Anticommuting sets for a compass model in a field on an infinite zigzag ladder

Each site has a spin ½ with Pauli matrices X, Y, Z, and a string is a product of these. H is the sum of h over all shifts of the site numbers by multiples of 2. Enclose the ground-state energy per cell, e₀, for
  (a) h = −2Z₁Z₂ − 2X₁X₃ − 2Y₂Y₃ − 2X₂X₄ − Y₁ − Y₂
  (b) h = −X₁X₂ − Z₁Z₃ − Y₂Y₃ − Z₂Z₄ − Z₁ − 2Z₂
  (c) h = X₁X₂ − Z₁Z₃ − Y₂Y₃ − Z₂Z₄ − Y₁ − Y₂

Bounds are rounded outwards (lower ones down, upper ones up). Percentages come from the rounded numbers as printed.

(a) Giving each term its own lowest eigenvalue, e₀ ≥ −10. After averaging the state over shifts, a string and its shifts have the same mean. These terms anticommute:
  Z₁Z₂ with X₁X₃, Y₂Y₃, X₂X₄, Y₁, Y₂
  X₁X₃ with Y₂Y₃, Y₁, Z₃Z₄, Y₃
  Y₂Y₃ with X₂X₄, Z₃Z₄, X₃X₅
  X₂X₄ with Y₂, Z₃Z₄, Y₄Y₅, Y₄
A sum Σ aP of mutually anticommuting strings squares to Σ a², so it is at least −√(Σ a²). Splitting the terms into such groups,
  −2Z₁Z₂ − 2X₁X₃ − 2Y₂Y₃ ≥ −√(4 + 4 + 4) = −2√3
  −Y₂ − 2X₂X₄ ≥ −√(1 + 4) = −√5
  −Y₁ ≥ −1
and e₀ ≥ −1 − 2√3 − √5 ≥ −6.7002.

Putting a = ⟨P⟩ gives Σ⟨P⟩² ≤ 1 on any such set. These inequalities can be added with weights, even where the sets overlap. The weighted sets
  1 × {Z₁Z₂, X₁X₃, Y₁}
  1 × {Z₁Z₂, X₁X₃, Y₂Y₃}
  1 × {Z₁Z₂, Y₂Y₃, X₂X₄}
  1 × {Z₁Z₂, X₂X₄, Y₂}
add up to 4⟨Z₁Z₂⟩² + 2⟨X₁X₃⟩² + 2⟨Y₂Y₃⟩² + 2⟨X₂X₄⟩² + ⟨Y₁⟩² + ⟨Y₂⟩² ≤ 4. By Cauchy–Schwarz, with each squared coupling divided by its coefficient in that sum,
  ⟨h⟩² ≤ 4·(4/4 + 4/2 + 4/2 + 4/2 + 1 + 1) = 36,
so e₀ ≥ −6.

For an upper bound, take the state (unnormalized, with Z = 1 on ↑), repeated every two sites:
  6|↑↑⟩ + (4 + 2i)|↑↓⟩ + (4 + 2i)|↓↑⟩ + (3 + 5i)|↓↓⟩ on sites 1 and 2, with ⟨X₁⟩ = ⟨X₂⟩ = 46/55, ⟨Y₁⟩ = ⟨Y₂⟩ = 26/55, ⟨Z₁Z₂⟩ = 3/11
A term's mean is the product of its parts' means in the blocks. This gives ⟨h⟩ = −2·(3/11) − 2·(46/55)·(46/55) − 2·(26/55)·(26/55) − 2·(46/55)·(46/55) − 26/55 − 26/55 ≤ −4.7358.

Hence −6 ≤ e₀ ≤ −4.7358, a gap of 27% of the trial energy's depth below the spectrum's mean (at 0). A ring of 12 sites gives −5.118 (uncertified).

(b) Term by term, e₀ ≥ −7. These terms anticommute:
  X₁X₂ with Z₁Z₃, Y₂Y₃, Z₂Z₄, Z₁, Z₂
  Z₁Z₃ with Y₂Y₃, X₃X₄
  Y₂Y₃ with Z₂Z₄, Z₂, X₃X₄, Z₃Z₅, Z₃
  Z₂Z₄ with X₃X₄, Y₄Y₅
Grouping the terms,
  −X₁X₂ − 2Z₂ − Y₂Y₃ ≥ −√(1 + 4 + 1) = −√6
  −Z₁ − Z₁Z₃ − Z₂Z₄ ≥ −3 (term by term)
and e₀ ≥ −3 − √6 ≥ −5.4495.

The weighted sets
  1 × {X₁X₂, Z₁Z₃, Y₂Y₃}
  2 × {X₁X₂, Y₂Y₃, Z₂}
  1 × {Y₂Y₃, X₃X₄, Z₃}
  1 × {X₁X₂, Y₂Y₃, Z₂Z₄}
add up to 5⟨X₁X₂⟩² + ⟨Z₁Z₃⟩² + 5⟨Y₂Y₃⟩² + ⟨Z₂Z₄⟩² + ⟨Z₁⟩² + 2⟨Z₂⟩² ≤ 5. By Cauchy–Schwarz,
  ⟨h⟩² ≤ 5·(1/5 + 1 + 1/5 + 1 + 1 + 4/2) = 27,
so e₀ ≥ −3√3 ≥ −5.1962.

For an upper bound, start from the state with Z₁ = Z₂ = 1, repeated every two sites. With c = cos θ and s = sin θ, U = exp(iθG/2) has U†PU = cP + i·sPG if P anticommutes with G. Apply U, with all its repeats, in turn for
  G = Y₂X₃, c₁ = 40/41, s₁ = 9/41
  G = X₁Y₂, c₂ = 40/41, s₂ = −9/41
Only products of the fixed strings have nonzero means in the starting state, so ⟨X₁X₂⟩ = −c₁s₂ = 360/1681, ⟨Z₁Z₃⟩ = ⟨Z₂Z₄⟩ = c₁²c₂² = 2560000/2825761, ⟨Y₂Y₃⟩ = s₁c₂ = 360/1681, ⟨Z₁⟩ = ⟨Z₂⟩ = c₁c₂ = 1600/1681. This gives ⟨h⟩ = −360/1681 − 2560000/2825761 − 360/1681 − 2560000/2825761 − 1600/1681 − 2·(1600/1681) ≤ −5.0956.

Hence −5.1962 ≤ e₀ ≤ −5.0956, a gap of 2.0% of the trial energy's depth below the spectrum's mean (at 0). A ring of 12 sites gives −5.142.

(c) Term by term, e₀ ≥ −6. These terms anticommute:
  X₁X₂ with Z₁Z₃, Y₂Y₃, Z₂Z₄, Y₁, Y₂
  Z₁Z₃ with Y₂Y₃, Y₁, X₃X₄, Y₃
  Y₂Y₃ with Z₂Z₄, X₃X₄, Z₃Z₅
  Z₂Z₄ with Y₂, X₃X₄, Y₄Y₅, Y₄
Grouping the terms,
  X₁X₂ − Y₂ − Z₂Z₄ ≥ −√(1 + 1 + 1) = −√3
  −Z₁Z₃ − Y₂Y₃ ≥ −√(1 + 1) = −√2
  −Y₁ ≥ −1
and e₀ ≥ −1 − √2 − √3 ≥ −4.1463.

The weighted sets
  2 × {X₁X₂, Z₁Z₃, Y₁}
  1 × {X₁X₂, Z₁Z₃, Y₂Y₃}
  1 × {X₁X₂, Y₂Y₃, Z₂Z₄}
  2 × {X₁X₂, Z₂Z₄, Y₂}
add up to 6⟨X₁X₂⟩² + 3⟨Z₁Z₃⟩² + 2⟨Y₂Y₃⟩² + 3⟨Z₂Z₄⟩² + 2⟨Y₁⟩² + 2⟨Y₂⟩² ≤ 6. By Cauchy–Schwarz,
  ⟨h⟩² ≤ 6·(1/6 + 1/3 + 1/2 + 1/3 + 1/2 + 1/2) = 14,
so e₀ ≥ −√14 ≥ −3.7417.

For an upper bound, take the state, repeated every two sites:
  3|↑↑⟩ + 2i|↑↓⟩ + 2i|↓↑⟩ − 2|↓↓⟩ on sites 1 and 2, with ⟨Y₁⟩ = ⟨Y₂⟩ = 20/21, ⟨Z₁⟩ = ⟨Z₂⟩ = 5/21, ⟨X₁X₂⟩ = −4/21
This gives ⟨h⟩ = −4/21 − (5/21)·(5/21) − (20/21)·(20/21) − (5/21)·(5/21) − 20/21 − 20/21 = −458/147 ≤ −3.1156.

Hence −3.7417 ≤ e₀ ≤ −3.1156, a gap of 20% of the trial energy's depth below the spectrum's mean (at 0). A ring of 12 sites gives −3.384.